Contact forces on a line: energy bounds for AAB, ABB and AABB with masses 2 : 1

Particles on a continuous line, at zero total momentum, have H = Σpᵢ²/2mᵢ − Σgᵢⱼ δ(xᵢ − xⱼ), with ħ = 1, masses m_A = 2 and m_B = 1, and couplings g_AA = −1, g_AB = 4 and g_BB = 1. Like particles are bosons. Bound the bottom E of the spectrum of AAB, ABB and AABB, and test its stability.

Bounds given as decimals are rounded outwards (lower ones down, upper ones up), and decimal values of ε down. Percentages come from the printed numbers.

Pairs. If the kinetic energy is shared out as Σaᵢⱼpᵢⱼ², with pᵢⱼ conjugate to xᵢ − xⱼ, each attractive pair contributes at least −g²/4a. With μ the reduced mass, the naive a = 1/[2μ(N − 1)], for N particles, drops the pairs' overall motion, and Hall and Post's a = (mᵢ + mⱼ)/(2μΣm) does not. Their optimized version also mixes spectators' momenta into each pᵢⱼ (particles are numbered alphabetically). Percentages are gaps to the best upper bound, relative to its size.
For AAB, the attractive pairs AB get a = 3/8 and E ≥ 2 × (−32/3) = −64/3 (117%), or a = 9/20 and E ≥ 2 × (−80/9) = −160/9 (80%). With p₁₃ = (p₁ − p₃)/2 − (2/17)p₂, the shares can be a = 0.65414, rounded down, and E ≥ −12.230 (24%).
For ABB, the attractive pairs AB and BB get a = (3/8, 1/2) and E ≥ 2 × (−32/3) − 1/2 = −131/6 (75%), or a = (9/16, 1/2) and E ≥ 2 × (−64/9) − 1/2 = −265/18 (18%). With p₁₂ = (p₁ − p₂)/2 + (3/11)p₃ and p₂₃ = (p₂ − p₃)/2, the shares can be a = (0.6639, 0.2071), rounded down, and E ≥ −13.26 (6.2%).
For AABB, the attractive pairs AB and BB get a = (1/4, 1/3) and E ≥ 4 × (−16) − 3/4 = −259/4 (146%), or a = (3/8, 1/3) and E ≥ 4 × (−32/3) − 3/4 = −521/12 (65%). With p₁₃ = (p₁ − p₃)/2 + (1/226)p₂ + (33/226)p₄ and p₃₄ = (p₃ − p₄)/2, the shares can be a = (0.5089, 0.1504), rounded down, and E ≥ −33.11 (26%).

Orderings. Cut space into the orderings of the particles, and split each contact's g into shares y and y′ for the two orderings that meet there. In one ordering, give the particles numbers u that step up by y from left to right. Completing the squares |∂ᵢΨ + 2mᵢuᵢΨ|², with Σmu shifted to 0, absorbs those shares and leaves the energy ε = −2[Σmu² − (Σmu)²/Σm], so E ≥ min ε. One choice is y = g/2. Another is Barta's, 2mᵢuᵢ = −∂ᵢ ln ψ for ψ = exp(−Σκᵢⱼ|xᵢ − xⱼ|) with κ = μg, and then ε is ψ's local energy. Mirror images are counted together.
For AAB, κ = −1 (AA) and 8/3 (AB).
ordering | ε for y = g/2 | 2mu from ψ | its ε
AAB | −27/5 | −5/3, −11/3, 16/3 | −329/18
ABA | −32 | −5/3, 0, 5/3 | −25/18
Halving is limited by ABA, where u = (0, 2, 4) and E ≥ −2[36 − 10²/5] = −32 (225%). Barta's choice is limited by AAB, and gives E ≥ −329/18 (86%).
For ABB, κ = 8/3 (AB) and 1/2 (BB).
ordering | ε for y = g/2 | 2mu from ψ | its ε
ABB | −83/8 | −16/3, 13/6, 19/6 | −521/36
BAB | −16 | −19/6, 0, 19/6 | −361/36
Halving is limited by BAB, where u = (0, 2, 4) and E ≥ −2[24 − 8²/4] = −16 (28%). Barta's choice is limited by ABB, and gives E ≥ −521/36 (16%).
For AABB, κ = −1 (AA), 8/3 (AB) and 1/2 (BB).
ordering | ε for y = g/2 | 2mu from ψ | its ε
AABB | −137/12 | −13/3, −19/3, 29/6, 35/6 | −521/12
ABAB | −176/3 | −13/3, −1/2, −1, 35/6 | −265/12
ABBA | −163/4 | −13/3, −1/2, 1/2, 13/3 | −347/36
BAAB | −51/4 | −35/6, 1, −1, 35/6 | −1243/36
Halving is limited by ABAB, where u = (0, 2, 4, 6) and E ≥ −2[72 − 16²/6] = −176/3 (123%). Barta's choice is limited by AABB, and gives E ≥ −521/12 (65%).

Best shares. Maximizing min ε, with y + y′ ≥ g at each contact, is a convex problem, whose solution is rounded here. The last column compares its multipliers with the orderings' probabilities in the best one-term trial state, each rounded so that they add up to 1. For AAB:
ordering | y | ε | probability
AAB | −0.5, 2.82 | −11.068 | 0.696 / 0.552
ABA | 1.18, 1.18 | −11.140 | 0.304 / 0.448
So E ≥ −11.140, and with six decimals in y, E ≥ −11.090 (13%, 0.03 s).
For ABB:
ordering | y | ε | probability
ABB | 2.23, 0.5 | −12.56 | 0.588 / 0.559
BAB | 1.77, 1.77 | −12.54 | 0.412 / 0.441
So E ≥ −12.56, and with six decimals in y, E ≥ −12.543 (0.42%, 0.01 s).
For AABB:
ordering | y | ε | probability
AABB | −0.5, 3.15, 0.5 | −27.21 | 0.302 / 0.236
ABAB | 1.16, 0.85, 2.41 | −27.21 | 0.348 / 0.382
ABBA | 1.59, 0.5, 1.59 | −27.34 | 0.134 / 0.191
BAAB | 2.84, −0.5, 2.84 | −27.34 | 0.216 / 0.191
So E ≥ −27.34, and with six decimals in y, E ≥ −27.26 (3.5%, 0.01 s).

Upper bounds. The state exp(−Σ c × gap between neighbours) is continuous if each rate c depends only on the two groups that the gap separates, and an ordering then has weight Π1/c, as does its mirror image.
For AAB, ψ has c = 5/3 (A|AB) and 16/3 (B|AA), and the weighted mean of its ε gives E ≤ −205/26. Rates (2.9, 4.7) give −9.575, and a sum of six such terms gives −9.852 (0.2 s).
For ABB, ψ has c = 16/3 (A|BB) and 19/6 (B|AB), and the weighted mean of its ε gives E ≤ −1045/84. Rates (5.2, 3.3) give −12.478, and a sum of six such terms gives −12.491 (0.1 s).
For AABB, ψ has c = 13/3 (A|ABB), 35/6 (B|AAB), 32/3 (AA|BB) and 29/6 (AB|AB), and the weighted mean of its ε gives E ≤ −24.45. Rates (5.5, 5.5, 9.7, 6) give −25.98, and a sum of six such terms gives −26.35 (2.8 s).

Result. The same method bounds the fragments, whose energies are the break-up thresholds. For AAB, −11.090 ≤ E ≤ −9.852. The thresholds obey E(AB) ≥ −16/3 and E(AA) ≥ 0, so AAB is stable by at least 4.5. For ABB, −12.543 ≤ E ≤ −12.491. The thresholds obey E(AB) ≥ −16/3 and E(BB) ≥ −1/4, so ABB is stable by at least 7.1. For AABB, −27.26 ≤ E ≤ −26.35. The thresholds obey E(ABB) ≥ −12.55, E(AAB) ≥ −11.09, E(AB) + E(AB) ≥ −10.67 and E(BB) + E(AA) ≥ −0.25, so AABB is stable by at least 13.